Klein–Gordon levels of a spinless particle in the Pöschl–Teller well, from both sides

In the continuum in three dimensions (ħ = c = 1, unit mass), (E − V)²ψ = (1 − ∇²)ψ with V = −0.4 sech²(0.1r). Bound the lowest positive E for ℓ = 0, ℓ = 1 and ℓ = 2. Errors are relative to the binding energy 1 − E.

Bounds are rounded outwards (lower ones down, upper ones up). Errors come from the printed numbers.

In each sector, and for any φ(r), completing a square gives 1 − ∇² ≥ M = 1 + φ′ + (2ℓ + 2)φ/r − φ². A solution needs (E − V)² ≥ M somewhere, and V ≤ 0, so E ≥ inf L with L = V + √M. From above, a trial energy E < 1 is at or above the level once ⟨(E − V)²⟩ ≥ 1 + ⟨p²⟩ in some state, so any reduced radial function u gives E ≤ ⟨V⟩ + √(1 + ⟨p²⟩ − ⟨V²⟩ + ⟨V⟩²). From a simple start, and with coefficients from convex optimization, each step adds the term that does best and can be rounded and proved in interval arithmetic, with near ties going to the shorter formula. A few of the others, picked by rank, are compared with it, using unrounded and uncertified optima. The tables give L at a few radii, the lower bound's error, and the time to round and prove it. Errors are measured from the middle of a validated node count's interval.

Take ℓ = 0.
1. With φ = 0.3, M = 0.6/r + 0.91 and L ≥ 0.685, tightest at r ≈ 3.5.
2. Adding r e^(−0.05r) removes 92% of the error. That gain would be 91% as large with r/(400 + r²) and 28% with 1/(20 + r). The constant drops out. With φ = 0.097r e^(−0.05r), M = 1 + 0.291e^(−0.05r) − 0.00485r e^(−0.05r) − 0.009409r²e^(−0.1r) and L ≥ 0.7167, tightest at r ≈ 4.1.
3. Adding r e^(−0.5r) removes 45% of the error. That gain would be 99% as large with r/(4 + r²) and under 1% with a constant. With φ = 0.0972r e^(−0.05r) − 0.013r e^(−0.5r), M = 1 + 0.2916e^(−0.05r) − 0.00486r e^(−0.05r) − 0.00944784r²e^(−0.1r) − 0.039e^(−0.5r) + 0.0065r e^(−0.5r) + 0.0025272r²e^(−0.55r) − 0.000169r²e^(−r) and L ≥ 0.7179, tightest at r ≈ 3.6.
4. Adding r/√(1 + r²) removes 66% of the error. That gain would be 99% as large with r/(1 + r) and 9.2% with r e^(−2r). With φ = 0.087r e^(−0.05r) − 0.074r e^(−0.5r) + 0.073r/√(1 + r²), φ′ + 2φ/r = 0.00435(60 − r)e^(−0.05r) + 0.037(r − 6)e^(−0.5r) + 0.073(3 + 2r²)/(1 + r²)^(3/2) and L ≥ 0.71887, tightest at r ≈ 2.2 and 4.8.
A node count gives 0.71936257 < E < 0.71936258.
step | L(0.8) | L(2.2) | L(3.9) | L(5.9) | L(9) | error | time
1 | 0.891 | 0.706 | 0.687 | 0.718 | 0.793 | 12% | 20 ms
2 | 0.7296 | 0.7208 | 0.7168 | 0.7192 | 0.7260 | 0.95% | 50 ms
3 | 0.7202 | 0.7189 | 0.7180 | 0.7207 | 0.7264 | 0.52% | 0.1 s
4 | 0.72590 | 0.71887 | 0.71900 | 0.71917 | 0.72194 | 0.18% | 0.2 s
u = r e^(−0.34r) has ⟨p²⟩ = 0.1156, ⟨V⟩ ≈ −0.3245 and ⟨V²⟩ ≈ 0.1097, so the root is about 1.0541 and E ≤ 0.730 (3.8%). u = r e^(−0.851√(r² + 100)) has ⟨p²⟩ ≈ 0.1114299823, ⟨V⟩ ≈ −0.3338194761 and ⟨V²⟩ ≈ 0.1136720754, so the root is about 1.0531824863 and E ≤ 0.71936302 (0.00016%). The Schrödinger level, near 0.72187 with its rest mass, is too high by about 0.89%.

Take ℓ = 1.
1. With φ = 0.4, M = 1.6/r + 0.84 and L ≥ 0.762, tightest at r ≈ 5.0.
2. Adding r e^(−0.05r) removes 88% of the error. That gain would be 92% as large with r/(400 + r²). With φ = 0.01 + 0.092r e^(−0.05r), M = 0.04/r + 0.9999 + 0.46e^(−0.05r) − 0.00644r e^(−0.05r) − 0.008464r²e^(−0.1r) and L ≥ 0.7864, tightest at r ≈ 4.5.
3. Adding r e^(−0.5r) removes 81% of the error. That gain would be 56% as large with r/(4 + r²). With φ = 0.14 + 0.074r e^(−0.05r) − 0.13r e^(−0.5r), M = 0.56/r + 0.9804 + 0.37e^(−0.05r) − 0.02442r e^(−0.05r) − 0.005476r²e^(−0.1r) − 0.65e^(−0.5r) + 0.1014r e^(−0.5r) + 0.01924r²e^(−0.55r) − 0.0169r²e^(−r) and L ≥ 0.78914, tightest at r ≈ 3.0 and 6.0.
A node count gives 0.7897858 < E < 0.7897859.
step | L(2) | L(3.6) | L(5.4) | L(7.6) | L(10) | error | time
1 | 0.896 | 0.781 | 0.763 | 0.789 | 0.832 | 13% | 20 ms
2 | 0.7974 | 0.7876 | 0.7872 | 0.7928 | 0.7977 | 1.6% | 60 ms
3 | 0.79245 | 0.78934 | 0.78924 | 0.78981 | 0.79195 | 0.31% | 0.1 s
u = r² e^(−0.41r) has ⟨p²⟩ = 0.1681, ⟨V⟩ ≈ −0.28093 and ⟨V²⟩ ≈ 0.08434, so the root is about 1.07828 and E ≤ 0.7974 (3.6%). u = r² e^(−0.955√(r² + 144)) has ⟨p²⟩ ≈ 0.1722985, ⟨V⟩ ≈ −0.2914875 and ⟨V²⟩ ≈ 0.0880204, so the root is about 1.0813154 and E ≤ 0.789828 (0.020%).

Take ℓ = 2.
1. With φ = 0.5, M = 3/r + 0.75 and L ≥ 0.831, tightest at r ≈ 6.7.
2. Adding r e^(−0.05r) removes 80% of the error. That gain would be 96% as large with r/(400 + r²). With φ = 0.07 + 0.079r e^(−0.05r), M = 0.42/r + 0.9951 + 0.553e^(−0.05r) − 0.01501r e^(−0.05r) − 0.006241r²e^(−0.1r) and L ≥ 0.8488, tightest at r ≈ 5.9 and 22.
3. Adding r e^(−0.5r) removes 80% of the error. That gain would be 85% as large with e^(−0.05r). With φ = 0.23 + 0.0564r e^(−0.05r) − 0.204r e^(−0.5r), M = 1.38/r + 0.9471 + 0.3948e^(−0.05r) − 0.028764r e^(−0.05r) − 0.00318096r²e^(−0.1r) − 1.428e^(−0.5r) + 0.19584r e^(−0.5r) + 0.0230112r²e^(−0.55r) − 0.041616r²e^(−r) and L ≥ 0.85225, tightest at r ≈ 7.0.
A node count gives 0.8531365 < E < 0.8531366.
step | L(3) | L(4.9) | L(6.9) | L(9.3) | L(10) | error | time
1 | 0.957 | 0.850 | 0.832 | 0.849 | 0.857 | 15% | 20 ms
2 | 0.8712 | 0.8506 | 0.8499 | 0.8561 | 0.8576 | 3.0% | 60 ms
3 | 0.85256 | 0.85304 | 0.85226 | 0.85383 | 0.85469 | 0.60% | 0.1 s
u = r³ e^(−0.46r) has ⟨p²⟩ = 0.2116, ⟨V⟩ ≈ −0.2399160 and ⟨V²⟩ ≈ 0.0633007, so the root is about 1.0981161 and E ≤ 0.8583 (3.5%). u = r³ e^(−0.81√(r² + 100)) has ⟨p²⟩ ≈ 0.2195677, ⟨V⟩ ≈ −0.2495230 and ⟨V²⟩ ≈ 0.0659399, so the root is about 1.1026738 and E ≤ 0.853151 (0.0098%).

Without the node counts, the best bounds above put the steps from one of these levels to the next between 0.0697 and 0.0710, and between 0.0624 and 0.0641.